Do 6dσ and 6hδ cross in FH⁹⁺?

An electron in ℝ³ has H = −½Δ − 9/r_A − 1/r_B in atomic units, with A and B fixed R apart. In ξ = (r_A+r_B)/R and η = (r_B−r_A)/R, the level 6dσ has axial angular momentum m = 0, 3 nodes in ξ and 2 nodes in η, and 6hδ has m = 2, no node in ξ and 3 nodes in η (the names are those of the united atom). Are their energies E(R) ever equal?

Bounds are rounded outwards (lower ones down, upper ones up). The column "apart by at least" and the percentage come from the printed bounds.

6dσ starts from charge 10's 6d as −25/18 − (5/63)R². 4sσ, 5pσ and 6dσ never cross, so at large R they end at −81/32 (n = 4 on A), −81/50 (n = 5 on A) and −9/8 (n = 6 on A), 6dσ with parabolic numbers n₁ = 3, n₂ = 2. There it is about −9/8 − 1/R + 1/R².
6hδ starts from charge 10's 6h as −25/18 − 0.003885R². 3dδ, 4fδ, 5gδ and 6hδ never cross, so at large R they end at −9/2 (n = 3 on A), −81/32 (n = 4 on A), −81/50 (n = 5 on A) and −9/8 (n = 6 on A), 6hδ with parabolic numbers n₁ = 0, n₂ = 3. There it is about −9/8 − 1/R − 3/R².
These series put 6dσ lower at small R and 6hδ lower at large R.

With E = −2p²/R², 2r_Ar_B(H−E) is the sum of X = −∂(ξ²−1)∂ + m²/(ξ²−1) + p²(ξ²−1) − 10Rξ on ξ > 1 and Y = −∂(1−η²)∂ + m²/(1−η²) + p²(1−η²) − 8Rη on |η| < 1. 6dσ pairs X's fourth eigenvalue α with Y's third β, and 6hδ the lowest with the fourth. As α + β grows with p and vanishes at the level, a level is above a trial energy exactly when its α + β > 0 there. On Laguerre and Legendre series, X and Y are diagonal plus a sum of squares. Dropping the squares beyond a cut gives exact floors under α and β, and zeroing the coefficients beyond it gives ceilings.
At R = 1.2 and p = 1.005, 6dσ has α ≤ −8.59 and β ≤ 8.37, so α + β ≤ −0.22; 6hδ has α ≥ −30.7 and β ≥ 30.8, so α + β ≥ 0.1. So 6dσ < −2(1.005/1.2)² < 6hδ.
At R = 2 and p = 1.66, 6dσ has α ≥ −9.81 and β ≥ 10.05, so α + β ≥ 0.24; 6hδ has α ≤ −32.7 and β ≤ 32.2, so α + β ≤ −0.5. So 6hδ < −2(1.66/2)² < 6dσ.
Hence they cross between 1.2 and 2. At 2, cuts at N Laguerre and L Legendre terms give:
N | L | 6hδ | 6dσ | apart by at least | time
5 | 5 | [−1.58, −1.37] | [−1.53, −1.30] | overlap | 10 ms
6 | 7 | [−1.4050, −1.4019] | [−1.3692, −1.3647] | 0.0327 | 10 ms
6 | 9 | [−1.4022, −1.4020] | [−1.3653, −1.3652] | 0.0367 | 10 ms

Bisecting [1.2, 2], with cuts that enclose each level to 1/30 of their difference before rounding:
R | 6dσ | 6hδ | lower | N, L (each the larger of the two levels')
1.5 | [−1.3983, −1.3982] | [−1.3970, −1.3969] | 6dσ | 7, 8
1.8 | [−1.378, −1.377] | [−1.401, −1.399] | 6hδ | 6, 8
1.6 | [−1.3909, −1.3908] | [−1.3980, −1.3979] | 6hδ | 7, 8
1.55 | [−1.3946, −1.3945] | [−1.3975, −1.3974] | 6hδ | 7, 8
1.52 | [−1.39674, −1.39673] | [−1.39719, −1.39716] | 6hδ | 7, 9
1.51 | [−1.39749, −1.39748] | [−1.39709, −1.39707] | 6dσ | 7, 9
1.515 | [−1.397111, −1.397110] | [−1.397122, −1.397121] | 6hδ | 7, 10
A crossing lies in [1.51, 1.515], a range of 0.33%. The product RE falls as R grows, by the virial theorem, so the energy there is between 1.515×(−1.3972)/1.51 ≥ −1.4019 and 1.51×(−1.3974)/1.515 ≤ −1.3927, using long cuts for 6dσ's floor at 1.515 and its ceiling at 1.51.

There, uncertified, 6dσ has kinetic energy 1.28, ⟨ξ⟩ = 2.87 and ⟨η⟩ = −0.12 in its eigenfunctions of X and Y, and 6hδ has 1.41, 4.37 and −0.06, so the slopes differ by 0.13/1.51 ≈ 0.086.

Since RE falls, on a stretch [x, y] the difference 6dσ − 6hδ is at least (y × 6dσ's floor at y − x × 6hδ's ceiling at x)/y:
on [3.74, 4], (3.74×1.4 − 4×1.3)/4 ≥ 0.00900;
on [3.51, 3.74], (3.51×1.4 − 3.74×1.3)/3.74 ≥ 0.0139;
on [3.31, 3.51], (3.31×1.4 − 3.51×1.31)/3.51 ≥ 0.0102;
on [3.13, 3.31], (3.13×1.409 − 3.31×1.312)/3.31 ≥ 0.0203;
on [2.97, 3.13], (2.97×1.409 − 3.13×1.318)/3.13 ≥ 0.0189;
on [2.83, 2.97], (2.83×1.408 − 2.97×1.323)/2.97 ≥ 0.0186;
on [2.71, 2.83], (2.71×1.408 − 2.83×1.328)/2.83 ≥ 0.0202;
on [2, 2.026], (2×1.402 − 2.026×1.364)/2.026 ≥ 0.0200.
With 9 more such stretches, not shown, that excludes a crossing from 2 to 4.